Staging in an intercalation compound, with V₃, V₄, V₅, V₆, V₇ and μ

Each gallery of an infinite layered host is empty or full, n = 0 or 1, and full galleries must be at least 3 apart. The energy is the sum over i of w = V₃nᵢ₋₃nᵢ + V₄nᵢ₋₄nᵢ + V₅nᵢ₋₅nᵢ + V₆nᵢ₋₆nᵢ + V₇nᵢ₋₇nᵢ − μnᵢ. Bound the least energy per gallery, E₀, over all sequences, for (V₃, V₄, V₅, V₆, V₇, μ) = (2, 3, −2, 2, −1, 5), (−3, −3, 1, 2, 2, 5) and (2, 4, 4, 7, 3, 27).

A sequence is a walk v → v′ on 19 states, the last seven symbols, and w(x) is the cost of appending x, with × if that is forbidden. For any function u, u(v′) − u(v) telescopes, so E₀ ≥ min [w + u(v′) − u(v)] over all steps. Any cycle's mean cost is an upper bound, and the best u reaches the minimum mean cycle.

For (2, 3, −2, 2, −1, 5), no step is cheaper than appending 1 to 0010000, so E₀ ≥ −2 − 5 = −7. Let fₖ(v) = min [w + fₖ₋₁(v′)], with f₀ = 0, be the least cost of k steps from v.

v | w(0) | w(1) | f₁ | f₂ | f₃ | f₄
0000000 | 0 | −5 | −5 | −5 | −5 | −8
0000001 | 0 | × | 0 | 0 | −3 | −3
0000010 | 0 | × | 0 | −3 | −3 | −7
0000100 | 0 | −3 | −3 | −3 | −7 | −7
0001000 | 0 | −2 | −2 | −7 | −7 | −7
0001001 | 0 | × | 0 | 0 | −1 | −3
0010000 | 0 | −7 | −7 | −7 | −7 | −10
0010001 | 0 | × | 0 | 0 | −4 | −4
0010010 | 0 | × | 0 | −1 | −3 | −7
0100000 | 0 | −3 | −3 | −6 | −6 | −6
0100001 | 0 | × | 0 | 0 | −3 | −3
0100010 | 0 | × | 0 | −4 | −4 | −7
0100100 | 0 | −1 | −1 | −3 | −7 | −7
1000000 | 0 | −6 | −6 | −6 | −6 | −9
1000001 | 0 | × | 0 | 0 | −3 | −3
1000010 | 0 | × | 0 | −3 | −3 | −7
1000100 | 0 | −4 | −4 | −4 | −7 | −7
1001000 | 0 | −3 | −3 | −7 | −7 | −7
1001001 | 0 | × | 0 | 0 | −1 | −3

Cutting the walk into free pieces of k steps gives E₀ ≥ min fₖ/k = −7, −7/2, −7/3, −5/2. Karp's algorithm finds the cycle (00001), which gives E₀ ≤ −7/5, leaving gaps of 400%, 150%, 67%, 79%. Gaps are relative to the full range of the energy per gallery, from the minimum to the maximum mean cycle, 7/5. Take u = min [fₖ + (7/5)k] over k = 0 to 4. Then no excess Δ = w + u(v′) − u(v) + 7/5 is negative:

v | u | Δ(0) | Δ(1)
0000000 | −18/5 | 7/5 | 0
0000001 | 0 | 0 | ×
0000010 | −7/5 | 0 | ×
0000100 | −14/5 | 0 | 6/5
0001000 | −21/5 | 0 | 18/5
0001001 | 0 | 0 | ×
0010000 | −28/5 | 19/5 | 0
0010001 | 0 | 0 | ×
0010010 | −7/5 | 0 | ×
0100000 | −16/5 | 0 | 8/5
0100001 | 0 | 0 | ×
0100010 | −7/5 | 0 | ×
0100100 | −14/5 | 0 | 16/5
1000000 | −23/5 | 12/5 | 0
1000001 | 0 | 0 | ×
1000010 | −7/5 | 0 | ×
1000100 | −14/5 | 0 | 1/5
1001000 | −21/5 | 0 | 13/5
1001001 | 0 | 0 | ×

Δ vanishes along 0100001 → 1000010 → 0000100 → 0001000 → 0010000 → 0100001, which repeats (00001), which is stage 5, so E₀ = (V₅ − μ)/5 = −7/5. No other cycle ties. A cheapest fault, …(00001) 00100001 (00001)…, pays 6/5 on 0000100 → 0001001. Now vary μ alone. As E₀ is concave, certificates at the crossings and limits (not shown) prove the whole table.

a ground state | E₀ | range
(0) | 0 | μ ≤ −2
(00001) | (−2 − μ)/5 | −2 ≤ μ ≤ 8
(00001001) | −μ/4 | 8 ≤ μ ≤ 12
(0001001) | (3 − 2μ)/7 | 12 ≤ μ ≤ 19
(001) | (4 − μ)/3 | μ ≥ 19

For (−3, −3, 1, 2, 2, 5), no step is cheaper than appending 1 to 0000100, so E₀ ≥ −3 − 5 = −8.

v | w(0) | w(1) | f₁ | f₂ | f₃ | f₄
0000000 | 0 | −5 | −5 | −5 | −5 | −13
0000001 | 0 | × | 0 | 0 | −8 | −8
0000010 | 0 | × | 0 | −8 | −8 | −8
0000100 | 0 | −8 | −8 | −8 | −8 | −14
0001000 | 0 | −8 | −8 | −8 | −8 | −14
0001001 | 0 | × | 0 | 0 | −6 | −6
0010000 | 0 | −4 | −4 | −4 | −4 | −12
0010001 | 0 | × | 0 | 0 | −6 | −8
0010010 | 0 | × | 0 | −6 | −6 | −6
0100000 | 0 | −3 | −3 | −3 | −5 | −11
0100001 | 0 | × | 0 | 0 | −8 | −8
0100010 | 0 | × | 0 | −6 | −8 | −8
0100100 | 0 | −6 | −6 | −6 | −6 | −12
1000000 | 0 | −3 | −3 | −5 | −5 | −11
1000001 | 0 | × | 0 | 0 | −8 | −8
1000010 | 0 | × | 0 | −8 | −8 | −8
1000100 | 0 | −6 | −6 | −8 | −8 | −12
1001000 | 0 | −6 | −6 | −6 | −6 | −12
1001001 | 0 | × | 0 | 0 | −6 | −6

So E₀ ≥ min fₖ/k = −8, −4, −8/3, −7/2. Karp's algorithm finds the cycle (001), which gives E₀ ≤ −2, leaving gaps of 300%, 100%, 33%, 75%. Gaps are relative to the full range, 2. Take u = min [fₖ + 2k] over k = 0 to 4. Then no excess Δ = w + u(v′) − u(v) + 2 is negative:

v | u | Δ(0) | Δ(1)
0000000 | −5 | 2 | 0
0000001 | −2 | 0 | ×
0000010 | −4 | 0 | ×
0000100 | −6 | 2 | 0
0001000 | −6 | 4 | 0
0001001 | 0 | 0 | ×
0010000 | −4 | 3 | 0
0010001 | 0 | 0 | ×
0010010 | −2 | 0 | ×
0100000 | −3 | 2 | 0
0100001 | −2 | 0 | ×
0100010 | −2 | 0 | ×
0100100 | −4 | 2 | 0
1000000 | −3 | 0 | 0
1000001 | −2 | 0 | ×
1000010 | −4 | 0 | ×
1000100 | −4 | 0 | 0
1001000 | −4 | 2 | 0
1001001 | 0 | 0 | ×

Δ vanishes along 1001001 → 0010010 → 0100100 → 1001001, which repeats (001), which is stage 3, so E₀ = (V₃ + V₆ − μ)/3 = −2. The only other such cycle, (0001), shares no state with it, so there is no residual entropy. Now vary μ alone.

a ground state | E₀ | range
(0) | 0 | μ ≤ −3
(0001) | (−3 − μ)/4 | −3 ≤ μ ≤ 5
(001) | (−1 − μ)/3 | μ ≥ 5

For (2, 4, 4, 7, 3, 27), no step is cheaper than appending 1 to 0000000, so E₀ ≥ −27.

v | w(0) | w(1) | f₁ | f₂ | f₃ | f₄
0000000 | 0 | −27 | −27 | −27 | −27 | −52
0000001 | 0 | × | 0 | 0 | −25 | −25
0000010 | 0 | × | 0 | −25 | −25 | −25
0000100 | 0 | −25 | −25 | −25 | −25 | −43
0001000 | 0 | −23 | −23 | −23 | −23 | −45
0001001 | 0 | × | 0 | 0 | −18 | −20
0010000 | 0 | −23 | −23 | −23 | −24 | −48
0010001 | 0 | × | 0 | 0 | −22 | −23
0010010 | 0 | × | 0 | −18 | −20 | −23
0100000 | 0 | −20 | −20 | −24 | −27 | −45
0100001 | 0 | × | 0 | 0 | −25 | −25
0100010 | 0 | × | 0 | −22 | −23 | −23
0100100 | 0 | −18 | −18 | −20 | −23 | −36
1000000 | 0 | −24 | −24 | −27 | −27 | −49
1000001 | 0 | × | 0 | 0 | −25 | −25
1000010 | 0 | × | 0 | −25 | −25 | −25
1000100 | 0 | −22 | −22 | −23 | −23 | −40
1001000 | 0 | −20 | −20 | −23 | −23 | −42
1001001 | 0 | × | 0 | 0 | −18 | −20

So E₀ ≥ min fₖ/k = −27, −27/2, −9, −13. Karp's algorithm finds the cycle (001), which gives E₀ ≤ −6, leaving gaps of 350%, 125%, 50%, 117%. Gaps are relative to the full range, 6. Take u = min [fₖ + 6k] over k = 0 to 4. Then no excess Δ = w + u(v′) − u(v) + 6 is negative:

v | u | Δ(0) | Δ(1)
0000000 | −28 | 6 | 0
0000001 | −7 | 0 | ×
0000010 | −13 | 0 | ×
0000100 | −19 | 4 | 0
0001000 | −21 | 3 | 0
0001001 | 0 | 0 | ×
0010000 | −24 | 9 | 0
0010001 | −4 | 0 | ×
0010010 | −6 | 0 | ×
0100000 | −21 | 2 | 0
0100001 | −7 | 0 | ×
0100010 | −10 | 0 | ×
0100100 | −12 | 0 | 0
1000000 | −25 | 3 | 0
1000001 | −7 | 0 | ×
1000010 | −13 | 0 | ×
1000100 | −16 | 1 | 0
1001000 | −18 | 0 | 0
1001001 | 0 | 0 | ×

Δ vanishes along 1001001 → 0010010 → 0100100 → 1001001, which repeats (001), which is stage 3, so E₀ = (V₃ + V₆ − μ)/3 = −6. Other cycles, such as (0001001) and (00001001), have no excess either. In all, 14 steps on 12 states lie on such cycles. The largest eigenvalue of their adjacency matrix is the root 1.2207 of x⁴ − x − 1, whose logarithm, 0.199, is the residual entropy per gallery. Now vary μ alone.

a ground state | E₀ | range
(0) | 0 | μ ≤ 0
(00000001) | −μ/8 | 0 ≤ μ ≤ 16/5
(00000001001) | (2 − 2μ)/11 | 16/5 ≤ μ ≤ 25/3
(00001001) | (3 − μ)/4 | 25/3 ≤ μ ≤ 27
(001) | (9 − μ)/3 | μ ≥ 27